Is there a gap in a qubit chain with the moves 001 ↔ 010 ↔ 100 and 101 ↔ 110?

Each site of an infinite chain has the states |0⟩, |1⟩, and H = Σhᵢ, where hᵢ acts on 3 consecutive sites as P₁ + P₂ + P₃, with orthogonal projectors on
P₁: |001⟩ − 2|010⟩ − |100⟩
P₂: 3|101⟩ − |110⟩
P₃: |011⟩
Bound Δ, the infimum of the positive spectrum over all finite defects and domain walls between zero-energy states.

All bounds are rounded outwards (lower ones down, upper ones up).

The moves conserve the count N(1). Up to period 3, the repeating patterns on which no term acts are 0 and 1.

Upper bounds. H maps a finite defect in such patterns only to other shapes and positions of it, and any positive level among these is at least Δ (z is the Bloch phase per step, tried at ±1). A search of hundreds of defects for low levels gave these examples:
- …111 0 111… only hops, in steps of 1. On it 10H = 20 − 3z − 3z⁻¹. At z = 1 this is 7/5.
- …000 1 000… only hops, in steps of 2. On it 6H = 6 − z − z⁻¹. At z = 1 this is 2/3.
- …111 000… reaches more than 1000 shapes. Keeping 3, 10, 40, 200, 1000 of them, always adding the narrowest neighbour (widths up to 3, 5, 7, 9, 11), and minimizing ⟨H²⟩/⟨H⟩, which ignores zero modes, gives Δ ≤ 0.245, 0.239, 0.238, 0.238, 0.238.

On 4 sites, h₁+h₂ splits the strings on which it acts into connected classes:
0001 0010 0100 1000: [[1,−2,−1,0], [−2,5,0,−1], [−1,0,5,2], [0,−1,2,1]]/6, eigenvalues 0 (×2), 1 (×2)
0011 0101 0110 1001 1010 1100: [[35,−10,0,−5,0,0], [−10,47,−9,10,0,0], [0,−9,33,0,0,0], [−5,10,0,10,−10,−5], [0,0,0,−10,47,1], [0,0,0,−5,1,8]]/30, characteristic polynomial 720x⁶ − 4320x⁵ + 9856x⁴ − 10624x³ + 5410x² − 1092x + 45, eigenvalues 0.0544, 0.370, 0.860, 1.14, …
0111: 1
1011 1101 1110: [[19,−3,0], [−3,10,−3], [0,−3,1]]/10, characteristic polynomial (x − 1)(100x² − 200x + 1), eigenvalues (10 − 3√11)/10, 1, (10 + 3√11)/10

On 5 sites, h₁+h₂+h₃ has these classes:
00001 00010 00100 01000 10000: [[1,−2,−1,0,0], [−2,5,0,−1,0], [−1,0,6,0,−1], [0,−1,0,5,2], [0,0,−1,2,1]]/6, eigenvalues 0 (×2), 5/6, 1, 7/6
the 10 strings connected to 00011: eigenvalues 0.0232, 0.248, 0.778, 1.05, …
the 10 strings connected to 00111: eigenvalues 0.137, 0.442, 1, 1.04, …
01111: 1
10111 11011 11101 11110: [[19,−3,0,0], [−3,20,−3,0], [0,−3,10,−3], [0,0,−3,1]]/10, characteristic polynomial (x − 1)(50x³ − 200x² + 196x − 1), eigenvalues 0.00513, 1, 1.70, 2.30

Lower bounds. Let εₘ be the least nonzero level of m consecutive terms with open ends. Terms more than 2 apart commute, so their products are ≥ 0, and ‖h‖ ≤ 1. Squaring the block and adding its translates, as Knabe did, then gives Δ ≥ (mεₘ − 2²)/(m − 2), which no length below makes positive. A semidefinite program also looks for a γ for which H² − γH splits into positive m-term pieces and positive distant products, so Δ ≥ γ.
m | largest matrix | εₘ ≥ | in the class of | unknowns in the program | γ | seconds
3 | 10 | 0.00512 | 10111 | 31 | fails (≈ −0.30) | 0.04
4 | 20 | 0.00513 | 101111 | 127 | fails (≈ −0.067) | 0.05
5 | 35 | 0.00138 | 0000011 | 476 | fails (≈ −0.013) | 0.1
6 | 70 | 0.000297 | 00000011 | 1759 | fails (≈ −0.0032) | 2
7 | 126 | 0.00006 | 000000011 | 6539 | fails (≈ −0.00055) | 47
8 | 252 | 0.00001 | 0000000011 | – | not run | 0.1

So Δ ≤ 0.238, and none of these lower bounds is positive.